A lower bound on the ¹D energy of Co²¹⁺ from three moments of the distance between electrons

In Co²¹⁺, N = 6 electrons move around a fixed nucleus of charge Z = 27. In atomic units their nonrelativistic Hamiltonian is H = Σ h_i + Σ 1/r_ij, with h = −½∇² − Z/r and the second sum over the 15 pairs. We bound E, the lowest energy with total spin S = 0, orbital angular momentum L = 2 and even parity, in the continuum and not just in a basis set. H conserves those and the z components of S and L, so we fix them all. States and levels of H always mean those of this sector. Working is shown rounded, but the final bounds have been verified in interval arithmetic from the exact integrals. Bounds on E are rounded outwards, and the windows between them come from the printed numbers. Some other working uses unrounded values, so its last digits may not match, and a number printed as zero may only be small.

Shells and pairs
The levels of h are −Z²/2n², which is −364.5 for the K shell (1s) and −91.125 for the L shell (2s and 2p). Call everything orthogonal to them external, or X. There h ≥ −Z²/18 = −40.5. The lowest occupation of the shells is K²L⁴, with a one-electron energy of −(3/2)Z² = −1093.5. It has two ¹D terms, from the configurations A = 1s² 2s² 2p² and B = 1s² 2p⁴.

The mean of any function of r₁₂ in a pair state is a combination of the direct and exchange radial integrals F^k and G^k of its k-th Legendre component. For Z = 1 these are:
integral | r₁₂ | 1/r₁₂ | 1/r₁₂²
F⁰(1s,1s) | 35/16 | 5/8 | 2/3
F⁰(1s,2s) | 1007/162 | 17/81 | 0.09007
G⁰(1s,2s) | −896/19683 | 16/729 | 512/10935
F⁰(1s,2p) | 2549/486 | 59/243 | 0.08833
G¹(1s,2p) | −896/2187 | 112/2187 | 256/3645
F⁰(2s,2s) | 2167/256 | 77/512 | 4/105
F⁰(2s,2p) | 2001/256 | 83/512 | 17/420
G¹(2s,2p) | −837/256 | 45/512 | 3/56
F⁰(2p,2p) | 1815/256 | 93/512 | 11/210
F²(2p,2p) | −165/256 | 45/512 | 2/21

They scale as 1/Z, Z and Z². Here are the pair states at Z = 27, with the mean number of pairs that the ¹D terms have in each.
pair | number in A | number in B | integrals | ⟨r₁₂⟩ | ⟨1/r₁₂⟩ | ⟨1/r₁₂²⟩
1s² ¹S | 1 | 1 | F⁰ | 0.08102 | 16.88 | 486.0
1s2s ¹S | 1 | 0 | F⁰ + G⁰ | 0.2285 | 6.259 | 99.79
1s2s ³S | 3 | 0 | F⁰ − G⁰ | 0.2319 | 5.074 | 31.53
1s2p ¹P° | 1 | 2 | F⁰ + (1/3)G¹ | 0.1892 | 7.016 | 81.46
1s2p ³P° | 3 | 6 | F⁰ − (1/3)G¹ | 0.1993 | 6.095 | 47.33
2s² ¹S | 1 | 0 | F⁰ | 0.3135 | 4.061 | 27.77
2s2p ¹P° | 1 | 0 | F⁰ + (1/3)G¹ | 0.2491 | 5.168 | 42.52
2s2p ³P° | 3 | 0 | F⁰ − (1/3)G¹ | 0.3299 | 3.586 | 16.49
2p² ¹S | 0 | 1/3 | F⁰ + (2/5)F² | 0.2530 | 5.854 | 65.96
2p² ³P | 0 | 3 | F⁰ − (1/5)F² | 0.2674 | 4.430 | 24.30
2p² ¹D | 1 | 8/3 | F⁰ + (1/25)F² | 0.2616 | 4.999 | 40.96
The pairs 2s² ¹S and 2p² ¹S have the same symmetry. The element between them, −G¹(2s,2p)/√3, is 0.06991 for r₁₂, −1.370 for 1/r₁₂ and −22.55 for 1/r₁₂². That is all that connects A and B, with a factor √3/3.

The upper bound
Summed over the pairs, the repulsion is 16.88 + 6.259 + 3·5.074 + 7.016 + 3·6.095 + 4.061 + 5.168 + 3·3.586 + 4.999 = 88.6 in A, likewise 96.0 in B, and −0.8 between them. The lower eigenvalue of that matrix is 88.6, so the hydrogenic state has the energy −1004.9. With Z − q in place of Z in its orbitals, it has −(3/2)(Z² − q²) + 3.280(Z − q). That is least at q = 1.09, and gives E ≤ −1006.7. Hydrogenic orbitals with the separate charges 26.7 for 1s, 25.4 for 2s and 24.4 for 2p, made orthogonal in order of n, give E ≤ −1007.7 from A alone.

A first lower bound
Bazley's inequality says that 1/r₁₂ ≥ Π(Π r₁₂ Π)⁻¹Π for any projector Π on pair states. For each pair we may choose Π according to where the other electrons are, since that commutes with everything that acts on the pair. Take Π to project on the KK, KL or LL pair states, whichever makes the number of K electrons 2. The resulting Hamiltonian conserves the occupation of the shells. With two K electrons, each pair within the K and L shells keeps a repulsion of 1/⟨r₁₂⟩. The exception is 2s² ¹S with 2p² ¹S, whose 2 × 2 matrix has to be inverted. That gives them 3.399 and 4.211, with −0.9392 between them. All other pairs keep nothing.

In K²L⁴ the repulsion kept is 12.34 + 4.376 + 3·4.312 + 5.286 + 3·5.017 + 3.399 + 4.014 + 3·3.032 + 3.822 = 70.3 in A, likewise 75.8 in B, and −0.5 between them. The lower eigenvalue of that matrix is 70.3, which gives an energy of −1023.2. In K²L³X, the K and L electrons must have spin 1/2. Of such terms, 1s² 2s² 2p with 1s² 2p³ ²P° keeps the least repulsion, 12.34 + 4.376 + 3·4.312 + (1/2)·5.286 + (3/2)·5.017 + 3.399 + (1/2)·4.014 + (3/2)·3.032 = 49.8 in 1s² 2s² 2p, likewise 54.5 in 1s² 2p³, and −0.8 between them. The lower eigenvalue of that matrix is 49.7. In the same way, each other occupation that occurs in the sector has a floor under its energy.
occupation | one-electron energy ≥ | lowest term | repulsion kept | floor
K²L³X | −1042.9 | 1s² 2s² 2p with 1s² 2p³ ²P° | 49.7 | −993.2
K²L²X² | −992.2 | 1s² 2s² with 1s² 2p² ¹S | 32.8 | −959.4
KL⁵ | −820.1 | – | 0 | −820.1
KL⁴X | −769.5 | – | 0 | −769.5
KL³X² | −718.9 | – | 0 | −718.9
L⁶ | −546.8 | – | 0 | −546.8
L⁵X | −496.1 | – | 0 | −496.1
L⁴X² | −445.5 | – | 0 | −445.5
Of the remaining occupations that symmetry doesn't rule out, K²LX³ has the lowest floor, −920.6.
Every floor is higher, so E ≥ −1023.3.

Spending the spare energy
The other occupations have energy to spare, and we can trade it for more repulsion in the lowest one. Write V = 1/r₁₂, W = Π(Π r₁₂ Π)⁻¹Π and Q = 1 − Π. Bazley's inequality loses Δ = ΠVΠ − W. For any operator Y, expanding (1 − r₁₂Y)†V(1 − r₁₂Y) ≥ 0 gives V ≥ Y + Y† − Y†r₁₂Y. With Y = (1 − τ)W + τVΠ, that is V ≥ ΠVΠ − (1 − τ)²Δ + τ(QVΠ + ΠVQ). The last term takes the pair out of Π, and we remove it by completing a square with any κ > 0:
V ≥ ΠVΠ − (1 − τ)²Δ − τ²σ²/κ − κQ, where σ² = ΠV²Π − (ΠVΠ)².
The best τ is Δκ/(Δκ + σ²), which recovers τΔ. In return, a pair that is outside Π now attracts with strength κ. We use this only where the other electrons' shells are those of K²L⁴ less a pair in Π, with its own κ and τ for KK, KL and LL pairs, and keep Bazley's inequality elsewhere.

For example, 1s2p ³P° has Δ = 6.095 − 1/0.1993 = 1.08 and σ² = 47.33 − 6.095² = 10.2. For small κ a class of pairs recovers about κΔ²/σ². Summed over the pairs:
pairs | Δ | σ² | Δ²/σ² in A
KK | 4.53 | 201 | 0.10
KL | 9.13 in A, 9.93 in B | 141 in A, 126 in B | 0.59
LL | 4.66 in A, 5.75 in B, −0.249 between | 52.1 in A, 66.6 in B, −5.18 between | 0.42

Each other occupation pays for every pair whose removal leaves the same shells as removing a pair from K²L⁴. Its spare energy, the height of its floor above −1023.2, has to cover both that payment and the gain in the bound.
occupation | spare energy | payment
K²L³X | 30.0 | 2κ_KL + 3κ_LL
K²L²X² | 63.8 | κ_LL
KL⁵ | 203.1 | 5κ_KK + 10κ_KL
KL⁴X | 253.7 | κ_KK + 4κ_KL
KL³X² | 304.4 | κ_KL
L⁶ | 476.5 | 15κ_KK
L⁵X | 527.1 | 5κ_KK
L⁴X² | 577.7 | κ_KK

The occupation with the least to spare for each payment is K²L³X. A unit of its spare energy buys at first 0.59/2 = 0.30 from KL pairs or 0.42/3 = 0.14 from LL pairs. It pays nothing for KK pairs, so only the other occupations limit κ_KK. We optimize the prices in several forms, to two digits, and note which occupation has the least left over.
form | κ_KK | κ_KL | κ_LL | least left over | gain
all equal | 5.1 | 5.1 | 5.1 | K²L³X | 4.2
only KK pairs | 31 | 0 | 0 | L⁶ | 1.9
only KK and KL pairs | 15 | 12 | 0 | K²L³X | 5.1
only KK and LL pairs | 31 | 0 | 8.7 | K²L³X | 3.9
all free | 23 | 7.8 | 2.9 | K²L³X | 5.6

The proof
KK pairs: σ²/κ is 201/23 = 8.75, so take τ = 0.34 ≈ 4.53/(4.53 + 8.75). The loss is 0.66²·4.53 + 0.34²·8.75 = 2.99.
KL pairs: σ²/κ is 141/7.8 = 18.0, so take τ = 0.34 ≈ 9.13/(9.13 + 18.0). The loss is 0.66²·9.13 + 0.34²·18.0 = 6.06 in A, 6.18 in B.
LL pairs: σ²/κ is 52.1/2.9 = 18.0, so take τ = 0.21 ≈ 4.66/(4.66 + 18.0). The loss is 0.79²·4.66 + 0.21²·18.0 = 3.70 in A, 4.60 in B, −0.234 between.
So K²L⁴ keeps a repulsion of 75.9 in A, 82.3 in B and −0.6 between them, with the lower eigenvalue 75.8, for an energy of −1017.7. After paying, the lowest other floors are −993.2 − 2·7.8 − 3·2.9 = −1017.5 for K²L³X, −820.1 − 5·23 − 10·7.8 = −1013.1 for KL⁵ and −959.4 − 2.9 = −962.3 for K²L²X².

Result
−1017.7 ≤ E ≤ −1007.7. The window of 10.0 is 11% of the hydrogenic state's repulsion, where Bazley's inequality alone left 15.6.